Bounds on the lowest ²T₂ and ⁴T₂ levels of HeH₄³⁺ (centred tetrahedron, R = 3 bohr)

Three electrons move in the continuum around fixed nuclei: H(1), H(2), H(3) and H(4) form a regular tetrahedron, at a distance R from He at its centre, where R = 3. In atomic units Ĥ = h₁ + h₂ + h₃ + 1/r₁₂ + 1/r₁₃ + 1/r₂₃, with h = −∇²/2 − 2/r_He − 1/r_H(1) − 1/r_H(2) − 1/r_H(3) − 1/r_H(4). Energies omit the nuclear repulsion, 4·2/3 + 6·1/4.899 ≈ 3.891. The point group is Td, with He at (0, 0, 0) and H(1) at (1.73, 1.73, 1.73) and the others placed by symmetry. In each of the sectors ²T₂ (transforming like z) and ⁴T₂, the levels are E₀ ≤ E₁ ≤ …, with each multiplet counted once. Enclose E₀.

Bounds are rounded outwards (lower ones and ρ down, upper ones up). Percentage gaps come from the printed numbers.

The simplest bound unites the centres. With the hydrogen-like g_A = −∇²/2 − 6/r_A, h = (1/3)g_He + (1/6)g_H(1) + (1/6)g_H(2) + (1/6)g_H(3) + (1/6)g_H(4), so dropping the repulsion and filling each g's shells gives at least −40.5 for doublets (1s² 2s) and −27 for quartets (1s 2s 2p). The states of h below −0.92 are counted by the eigenvalues above 1 of its Birman–Schwinger kernel. Expanding that in 1925 Sturmians, with a bound on the rest, shows that eigenvalue number 22 is at most 0.966, so there are only 21: 4×a₁ + 4×t₂ + e + t₁. Gaussian orbitals |i⟩ approximate those, and t₂ + 2×a₁ more allow for correlation. Bounds on their residuals prove h ≥ Σ eᵢ|i⟩⟨i| − 0.92(1 − P), where P projects on all 26. These are the main ones used below, with their radius about the centre of charge, their mean inverse distance from each kind of centre (which shows where they sit) and their e:

orbital | √⟨r²⟩ | ⟨1/r_He⟩ | ⟨1/r_H(1)⟩ | e
1a₁ | 0.868 | 2.00 | 0.33 | −3.335
1t₂ | 2.57 | 0.49 | 0.39 | −1.882
2a₁ | 2.79 | 0.54 | 0.40 | −1.862
2t₂ | 2.86 | 0.47 | 0.37 | −1.484
1e | 3.2 | 0.37 | 0.29 | −1.272
3t₂ | 3.7 | 0.39 | 0.27 | −1.154
1t₁ | 4.0 | 0.28 | 0.27 | −0.979
4t₂ | 4.0 | 0.29 | 0.26 | −0.955

Without repulsion a configuration has its bare energy, the sum of its e. Bazley's projection restores part of the repulsion: by Cauchy–Schwarz, 1/r₁₂ is at least the operator that is (Q r₁₂ Q)⁻¹ on a set Q of orbital pairs and 0 elsewhere. One use of it is to split Ĥ into pairs, as half the sum of hᵢ + hⱼ + 2/rᵢⱼ. Each term is then above −4.469 (³A₁) as a triplet and −4.849 (¹A₁) as a singlet. That gives (3/4)(−4.469 − 4.849) ≥ −6.989 for doublets, which have on average 3/2 pairs of each kind, and (3/2)(−4.469) ≥ −6.704 for quartets, whose three pairs are all triplets. With the three projected repulsions kept together, a state with an electron outside P is only known to lie above the other two electrons' bound plus that electron's −0.92. That is a ceiling on the bounds, at −5.664 − 0.92 = −6.584 for doublets and −4.818 − 0.92 = −5.738 for quartets. With all pairs in Q, the sectors with the lowest bounds are:

sector | lowest configuration | bare | configurations | E₀ ≥
²T₂ | (1a₁)² 1t₂ | −3.335 − 3.335 − 1.882 = −8.552 | 813 | −6.791
²A₁ | (1a₁)² 2a₁ | −3.335 − 3.335 − 1.862 = −8.532 | 338 | −6.778
²E | (1a₁)² 1e | −3.335 − 3.335 − 1.272 = −7.942 | 477 | ceiling
²T₁ | (1a₁)² 1t₁ | −3.335 − 3.335 − 0.979 = −7.649 | 649 | ceiling
⁴T₂ | 1a₁ 1t₂ 2a₁ | −3.335 − 1.882 − 1.862 = −7.079 | 338 | −6.067
⁴T₁ | 1a₁ (1t₂)² | −3.335 − 1.882 − 1.882 = −7.099 | 318 | −6.052
⁴A₁ | 1a₁ 1t₂ 2t₂ | −3.335 − 1.882 − 1.484 = −6.701 | 121 | ceiling
⁴E | 1a₁ 1t₂ 2t₂ | −3.335 − 1.882 − 1.484 = −6.701 | 205 | ceiling
⁴A₂ | 1a₁ 1t₂ 1t₁ | −3.335 − 1.882 − 0.979 = −6.196 | 101 | ceiling

The next bare energies in ²T₂ are (1a₁)² 2t₂ at −8.154, (1a₁)² 3t₂ at −7.824 and (1a₁)² 4t₂ at −7.625. The next bare energies in ⁴T₂ are 1a₁ 1t₂ 2t₂ at −6.701, 1a₁ 2a₁ 2t₂ at −6.681 and 1a₁ 1t₂ 1e at −6.489. With Q limited to pairs of the lowest orbitals (21 s in all), the ceiling and the first two levels' bounds are:

orbitals | ²T₂ ceiling | E₀ ≥ | E₁ ≥ | ⁴T₂ ceiling | E₀ ≥ | E₁ ≥
4 | −6.675 | −7.240 | −6.910 | −6.118 | −6.696 | −6.683
5 | −6.654 | −7.219 | −6.889 | −5.758 | −6.323 | −6.316
8 | −6.650 | −6.885 | −6.859 | −5.757 | −6.101 | −6.089
11 | −6.637 | −6.872 | −6.845 | −5.752 | −6.087 | −5.987
21 | −6.629 | −6.836 | ceiling | −5.745 | −6.075 | ceiling
24 | −6.619 | −6.824 | ceiling | −5.743 | −6.071 | ceiling
26 | −6.584 | −6.791 | ceiling | −5.738 | −6.067 | ceiling

For a normalized ψ of K symmetrized correlated Gaussians, λ = ⟨Ĥ⟩ is an upper bound and r = (Ĥ − λ)ψ is the residual. If λ < ρ ≤ E₁, then (Ĥ − E₀)(Ĥ − ρ) ≥ 0, which gives Temple's E₀ ≥ λ − ‖r‖²/(ρ − λ). Even with half its kinetic energy, h is certified to stay above −6.7. So with T the electrons' kinetic energy and any s > 0, Ĥ + c ≥ (T + s)/2 for c = 20.1 + s/2. Dividing the product by Ĥ + c discounts the residual's short wavelengths, and gives the weighted bound E₀ ≥ λ − μ(ρ + c)/(ρ − λ) for a certified μ ≥ 2⟨r|(T + s)⁻¹|r⟩. Both norms are rounded up far enough to cover the rounding of λ.

²T₂ has ρ = −6.584, s = 5 and c = 22.6:

K | λ | ‖r‖² | μ | Temple's bound | weighted bound | seconds
1 | −6.281 | 7.37 | 0.502 | no bound | no bound | 0.1
2 | −6.526 | 6.69 | 0.196 | no bound | no bound | 0.3
4 | −6.624 | 5.06 | 0.0942 | −133.2 | −44.342 | 0.6
8 | −6.662 | 3.90 | 0.0409 | −56.7 | −15.061 | 1.8
16 | −6.681 | 2.46 | 0.0153 | −32.1 | −9.208 | 5.7
32 | −6.689 | 1.68 | 0.00591 | −22.7 | −7.591 | 18
64 | −6.691 | 0.775 | 0.00143 | −13.94 | −6.906 | 75

In the last row ρ − λ = 0.107, so the weighted bound subtracts 0.00143·16.016/0.107 ≤ 0.215.

⁴T₂ has ρ = −5.738, s = 5 and c = 22.6:

K | λ | ‖r‖² | μ | Temple's bound | weighted bound | seconds
1 | −5.649 | 5.71 | 0.447 | no bound | no bound | 0.1
2 | −5.891 | 5.46 | 0.179 | −41.6 | −25.619 | 0.2
4 | −5.998 | 3.91 | 0.0637 | −21.1 | −10.130 | 0.6
8 | −6.032 | 2.66 | 0.0242 | −15.08 | −7.420 | 1.7
16 | −6.044 | 1.75 | 0.00903 | −11.77 | −6.542 | 4.8
32 | −6.048 | 0.910 | 0.00259 | −8.99 | −6.189 | 21
64 | −6.0500 | 0.536 | 0.000655 | −7.77 | −6.0854 | 78

In the last row ρ − λ = 0.3120, so the weighted bound subtracts 0.000655·16.862/0.3120 ≤ 0.0354.

Here are the lower bounds together. In brackets is each one's gap to the best upper bound, relative to the ionization energy (the ion's ground energy, from a separate trial function, less this level's upper bound: −5.574 + 6.691 = 1.117 for ²T₂) and the mean electron repulsion (0.944 for ⁴T₂).

method | ²T₂ | ⁴T₂
united centres | −40.5 (3027%) | −27 (2219%)
bare | −8.552 (167%) | −7.079 (109%)
pairs | −6.989 (27%) | −6.704 (69%)
Bazley, 26 orbitals | −6.791 (9.0%) | −6.067 (1.8%)
Temple | −13.94 (649%) | −7.77 (182%)
weighted | −6.906 (19%) | −6.0854 (3.8%)
E₀ ∈ | [−6.791, −6.691] | [−6.067, −6.0500]

⁴T₂ − ²T₂ is in [0.624, 0.7410], and the first row whose bound on ⁴T₂ proves that order is "Bazley, 26 orbitals". Adding at least 3.891 for the centres puts ²T₂ above −2.900, at least 0.447 above separated ground-state He + H + H⁺ + H⁺ + H⁺ (at most −(2 − 5/16)² − 1/2 ≤ −3.347, by a screened 1s² trial function). Adding at least 3.891 for the centres puts ⁴T₂ above −2.176, at least 0.824 above separated ground-state He⁺ + H + H + H⁺ + H⁺ (−2 − 1/2 − 1/2 = −3). With only ²A₁ ≥ −6.778 from Bazley's projection, this does not prove ²T₂ to be the lowest doublet. With only ⁴T₁ ≥ −6.052 from Bazley's projection, this does not prove ⁴T₂ to be the lowest quartet. The last trial functions have these means, which are not bounds (Σ runs over the electrons or their pairs, and equivalent centres are averaged):

state | kinetic energy | r₁₂ | Σ1/rᵢⱼ | Σ1/r_He | Σ1/r_H(1)
²T₂ | 3.407 | 2.71 | 1.591 | 3.669 | 1.088
⁴T₂ | 3.226 | 3.67 | 0.944 | 2.806 | 1.152